Ising model on the Kekulé-distorted honeycomb lattice, with J₁, J₂, J₃ and Y

The infinite Kekulé-distorted honeycomb lattice has sites (0,−2), (2,−2), (−2,0), (2,0), (−2,2), (0,2), repeated with periods (7,0) and (0,7), with metric R² = x² + xy + y². Each site has a spin σ = ±1, and H = Σ J σᵢσⱼ + Σ Y σᵢσⱼσₖσₗ, counting each pair once, with couplings labelled by symmetry class. Y acts on every image of the 4-site cluster (−2,0), (2,0), (−2,2), (0,2) (1 per site).

class | R² | example | pairs per site
1 | 4 | (2,0) to (0,2) | 1
2 | 9 | (2,0) to (5,0) | 1/2
3 | 12 | (−2,0) to (0,2) | 1

Bound the ground-state energy per site, E₀, for (J₁, J₂, J₃, Y) = (3, 1, 1, 1), (−5, −1, 3, 1) and (−5, 1, 1, −1).

With spatial averages C = ⟨σᵢσⱼ⟩ and U = ⟨σᵢσⱼσₖσₗ⟩, the energy per site is E = J₁C₁ + (1/2)J₂C₂ + J₃C₃ + YU. An inequality that holds in every state of a small cluster can be averaged over all the cluster's symmetry images. That makes it a linear constraint on these moments in any configuration, periodic or not. Below, a, b, c, … are the values on a cluster's sites, in order, and brackets give the classes of their pairs. Each step adds a constraint that the last optimum violates, and minimizes E again. The steps were picked from a wider search, with the final certificate known.

For (3, 1, 1, 1), E = 3C₁ + (1/2)C₂ + C₃ + U. Term by term, E ≥ −11/2 at the moments (C₁, C₂, C₃, U) = (−1, −1, −1, −1).
On the triangle a (2,0), b (−2,2), c (0,2) [ac, bc in class 1; ab in 3], ⟨(a+b+c)²⟩ = 3 + 4C₁ + 2C₃ ≥ 1, as the sum is odd, so L₁ = 1 + 2C₁ + C₃ ≥ 0. It was −2 at the last optimum; now linear programming gives E ≥ −7/2 at (−1, −1, 1, −1).
On the 4-site cluster a (−2,0), b (2,0), c (−2,2), d (0,2), add these lines, whose means follow the arrows:
  ac + bd → 2C₁
  abcd → U
Over 2⁴ states the least sum is −1, so L₂ = 1 + 2C₁ + U ≥ 0. It was −2; now E ≥ −5/2 at (0, −1, −1, −1).
On (2,−2), (−2,0), (0,2) [all pairs in class 3], (a+b+c)² ≥ 1 gives L₃ = 1 + 3C₃ ≥ 0. It was −2; now E ≥ −13/6 at (−1/3, −1, −1/3, −1/3).
The certificate is E + 13/6 = (1/2)L₁ + L₂ + (1/6)L₃ + (1/2)(1 + C₂), in which no term is negative. From above, a search of periodic cells suggests σ = −1 only at (−2,−5), (5,−5), (0,−2), (7,−2), (−2,0), (2,0), (0,2), (7,2), (−5,5), (2,5), (−2,7), (2,7), with periods (14,0), (0,14) (24-site cell). Per cell 16 of 24, 12 of 12 and 16 of 24 pairs are antiparallel, which matches the optimum, so E₀ = −13/6.
Relative to the ordering energy (a uniformly random configuration’s energy minus this one’s), 13/6, the gap went 154%, 62%, 15%, 0, and dropping one constraint reopens it to 31% (L₁), 62% (L₂) or 15% (L₃). For general couplings the multipliers are (J₁ − 2Y)/2 on L₁, Y on L₂, (2J₃ + 2Y − J₁)/6 on L₃ and J₂/2 on (1 + C₂). Varying J₂ alone, the proof holds for J₂ ≥ 0. Below 0 the structure is beaten by σ = −1 only where x + y ≡ 0 mod 7 (6-site cell), with moments (−1/3, 1, −1/3, −1/3).

For (−5, −1, 3, 1), E = −5C₁ − (1/2)C₂ + 3C₃ + U. With L₁ to L₃, E ≥ −15/2 at (1, 1, −1/3, −1).
On the sites of L₁, (a+b−c)² ≥ 1 gives L₄ = 1 − 2C₁ + C₃ ≥ 0. It was −4/3; now E ≥ −25/6 at (1/3, 1, −1/3, −1).
On the sites of L₂, add:
  −(ac + bd) → −2C₁
  abcd → U
Over 2⁴ states the least sum is −1, so L₅ = 1 − 2C₁ + U ≥ 0. It was −2/3; now E ≥ −7/2 at (1/3, 1, −1/3, −1/3).
The certificate is E + 7/2 = (1/2)L₃ + (3/2)L₄ + L₅ + (1/2)(1 − C₂). Take σ = −1 only at (5,−5), (7,−5), (2,−2), (7,−2), (2,0), (5,0), (0,2), (5,2), (0,5), (2,5), (−5,7), (−2,7), with periods (14,0), (0,14) (24-site cell). Per cell 8 of 24, 0 of 12 and 16 of 24 pairs are antiparallel, which matches the optimum, so E₀ = −7/2.
Relative to the ordering energy, 7/2, the gap went 114%, 19%, 0, and dropping one constraint reopens it to 29% (L₃), 57% (L₄) or 19% (L₅). The simpler choice of σ = −1 only where 2x − y ≡ 1, 4, 5 mod 7 (6-site cell) has moments (1/3, −1, −1/3, −1/3), so the certificate's nonzero term is 1 − C₂ = 2, and it lies (1/2)·2 = 1 above the lower bound.

For (−5, 1, 1, −1), E = −5C₁ + (1/2)C₂ + C₃ − U. With L₁ to L₅, E ≥ −11/2 at (1, −1, 1, 1).
On a (2,0), b (5,0), c (0,2), d (5,2), e (0,5), add:
  −bd − 2ac → −3C₁
  2ce + ab → 3C₂
  de − ae → 0, in a further class 5, with R² = 19
Over 2⁵ states the least sum is −4, so L₆ = 4 − 3C₁ + 3C₂ ≥ 0. It was −2; now E ≥ −31/6 at (1, −1/3, 1, 1).
The certificate is E + 31/6 = L₄ + (1/6)L₆ + (5/2)(1 − C₁) + (1 − U). Take σ = −1 only where y ≡ 0 mod 2 (12-site cell). Per cell 0 of 12, 4 of 6 and 0 of 12 pairs are antiparallel, which matches the optimum, so E₀ = −31/6.
Relative to the ordering energy, 31/6, the gap went 6.5%, 0, and dropping one constraint reopens it to 26% (L₄) or 6.5% (L₆). As C₃ = 1 + L₄ − 2(1 − C₁), and C₃ ≤ 1 always, any configuration within ε of E₀ has 1 − (4/5)ε ≤ C₃ ≤ 1.

The searches whose results were kept took 0.03 s, with candidate clusters and inequalities already listed.